Bottom of the lowest band, from local energies, in a hexagonal lattice with space group P6/m

A particle in the infinite continuum has H = −∇² + V, where

V = 2 C₁ + C₂
C₁ = [cos x + cos y + cos(x − y)] cos z
C₂ = cos(3x − y) + cos(2x − 3y) + cos(x + 2y)

The coordinates are the phases bᵢ·r of the cell's reciprocal basis, so ∇² = ∂x² + ∂x∂y + ∂y² + 1.5∂z², with energies in units of ħ²b₁²/2m. Reciprocal vectors G = (h, j, l) have integer entries, and |G|² = h² + hj + j² + 1.5l². Bound the least energy E₀, which is measured from V's mean.

Bounds are rounded outwards (lower ones down, upper ones up). Percentages come from the printed numbers.

Term by term V ≥ −(2×3 + 1×3) = −9, and subdividing the cell proves V ≥ v = −5.08. To improve on E₀ ≥ −5.08, write H = (∇ + ∇S)†·(∇ + ∇S) + ε, with S real and periodic. Here ε = V + ∇²S − |∇S|² is the local energy of exp(−S). The first term is nonnegative and annihilates exp(−S), so min ε ≤ E₀ ≤ max ε (Barta).

Build S from C₁ and C₂. Each symmetrized wave C below has −∇²C = tC, so its coefficient in ∇Cᵢ·∇Cⱼ is that in CᵢCⱼ times (tᵢ + tⱼ − t)/2.

wave | t | size at most
C₁ | 2.5 | 3
C₂ | 7 | 3
C₃ = cos x + cos y + cos(x − y) | 1 | 3
C₄ = cos(2x − y) + cos(x − 2y) + cos(x + y) | 3 | 3
C₅ = cos 2x + cos 2y + cos(2x − 2y) | 4 | 3
C₆ = [cos(2x − y) + cos(x − 2y) + cos(x + y)] cos z | 4.5 | 3
C₇ = [cos 2x + cos 2y + cos(2x − 2y)] cos z | 5.5 | 3
C₈ = cos 2z | 6 | 1
C₉ = [cos x + cos y + cos(x − y)] cos 2z | 7 | 3
C₁₀ = [cos(3x − 2y) + cos(2x + y) + cos(x − 3y)] cos z | 8.5 | 3
C₁₁ = [cos(2x − y) + cos(x − 2y) + cos(x + y)] cos 2z | 9 | 3
C₁₂ = [cos 2x + cos 2y + cos(2x − 2y)] cos 2z | 10 | 3
C₁₃ = [cos 3x + cos 3y + cos(3x − 3y)] cos z | 10.5 | 3
C₁₄ = [cos(4x − 2y) + cos(2x − 4y) + cos(2x + 2y)] cos z | 13.5 | 3
C₁₅ = [cos(4x − y) + cos(3x − 4y) + cos(x + 3y)] cos z | 14.5 | 3
C₁₆ = cos(5x − 4y) + cos(4x + y) + cos(x − 5y) | 21 | 3
C₁₇ = cos(6x − 2y) + cos(4x − 6y) + cos(2x + 4y) | 28 | 3

C₁² = 3/4 + (1/2) C₃ + (1/2) C₄ + (1/4) C₅ + (3/4) C₈ + (1/2) C₉ + (1/2) C₁₁ + (1/4) C₁₂, so |∇C₁|² = 15/8 + C₃ + (1/2) C₄ + (1/8) C₅ − (3/8) C₈ − (1/2) C₉ − C₁₁ − (5/8) C₁₂
C₁C₂ = (1/2) C₆ + (1/2) C₇ + (1/2) C₁₀ + (1/2) C₁₃ + (1/2) C₁₄ + (1/2) C₁₅, so ∇C₁·∇C₂ = (5/4) C₆ + C₇ + (1/4) C₁₀ − (1/4) C₁₃ − C₁₄ − (5/4) C₁₅
C₂² = 3/2 + C₂ + C₁₆ + (1/2) C₁₇, so |∇C₂|² = 21/2 + (7/2) C₂ − (7/2) C₁₆ − (7/2) C₁₇

For S = s₁C₁ + s₂C₂, ε has mean −1.875 s₁² − 10.5 s₂², and its terms include C₁ times 2 − 2.5 s₁ and C₂ times 1 − 7 s₂ − 3.5 s₂².

The coefficients 0.8 and 1/7 would make ∇²S cancel V. Tuned for a term-by-term estimate, S = 0.13 C₁ + 0.13 C₂ gives
ε = −0.2091375 + 1.675 C₁ + 0.03085 C₂ − 0.0169 C₃ − 0.00845 C₄ − 0.0021125 C₅ − 0.04225 C₆ − 0.0338 C₇ + 0.0063375 C₈ + 0.00845 C₉ − 0.00845 C₁₀ + 0.0169 C₁₁ + 0.0105625 C₁₂ + 0.00845 C₁₃ + 0.0338 C₁₄ + 0.04225 C₁₅ + 0.05915 C₁₆ + 0.05915 C₁₇.
The waves add up to at most 6.176 in size, so E₀ ≥ −6.39, which is no better than v.

Tuned for the true minimum, S = 0.43 C₁ + 0.095 C₂ gives
ε = −0.44145 + 0.925 C₁ + 0.3034125 C₂ − 0.1849 C₃ − 0.09245 C₄ − 0.0231125 C₅ − 0.102125 C₆ − 0.0817 C₇ + 0.0693375 C₈ + 0.09245 C₉ − 0.020425 C₁₀ + 0.1849 C₁₁ + 0.1155625 C₁₂ + 0.020425 C₁₃ + 0.0817 C₁₄ + 0.102125 C₁₅ + 0.0315875 C₁₆ + 0.0315875 C₁₇.
Subdivision proves −2.45 ≤ ε ≤ 3.8 everywhere.

Since min ε is concave in S, it can be maximized numerically, and then proved by subdivision. The listed waves join S in order of their terms' sizes in the last ε above. The shortfall is measured from the upper end of −1.7302 ≤ E₀ ≤ −1.7301, which Ritz's method and a Schur complement give in 528 fully symmetric functions (the ground state is positive, so it has that symmetry).

waves in S | rounded coefficients of C₁, C₂ | E₀ ≥ | relative shortfall | time
C₁ and C₂ | 0.44, 0.095 | −2.45 | 42% | 0.3 s
+ C₃, C₁₁ | 0.50, 0.11 | −2.22 | 28% | 3.0 s
+ C₆, C₁₂, C₁₅ | 0.57, 0.10 | −2.08 | 20% | 0.6 s
+ C₄, C₇, C₉, C₁₄, C₁₆ | 0.61, 0.092 | −1.98 | 14% | 0.8 s
+ C₅, C₈, C₁₀, C₁₃, C₁₇ | 0.61, 0.10 | −1.94 | 12% | 1.0 s
+ 17 more from the previous row's ε | 0.59, 0.10 | −1.792 | 3.6% | 1.7 s

Second-order perturbation theory gives −2²×(3/4)/2.5 − 1²×(3/2)/7 ≈ −1.414, which is provably too high, by about 18% of |E₀|.

Scale V by λ, and compare the first row's bound and relative shortfall with those of the Schur complement on the 12 functions of least t, which lowers λV among the rest to a floor proved afresh for each λ. Barta's bounds use the unrounded coefficients.

λ | E₀ at most | floor of λV | rounded coefficients in S | Barta | Schur
0.25 | −0.091436 | −1.27 | 0.17, 0.027 | −0.2871 (214%) | −0.091522 (0.094%)
1 | −1.7301 | −5.08 | 0.44, 0.095 | −2.45 (42%) | −1.796 (3.8%)
4 | −12.9 | −20.3 | 0.87, 0.30 | −14.2 (10%) | −16.4 (27%)
16 | −65.1 | −81.2 | 1.8, 0.71 | −67.8 (4.1%) | −88.8 (36%)

Barta's bound is the higher only at λ = 4 and 16.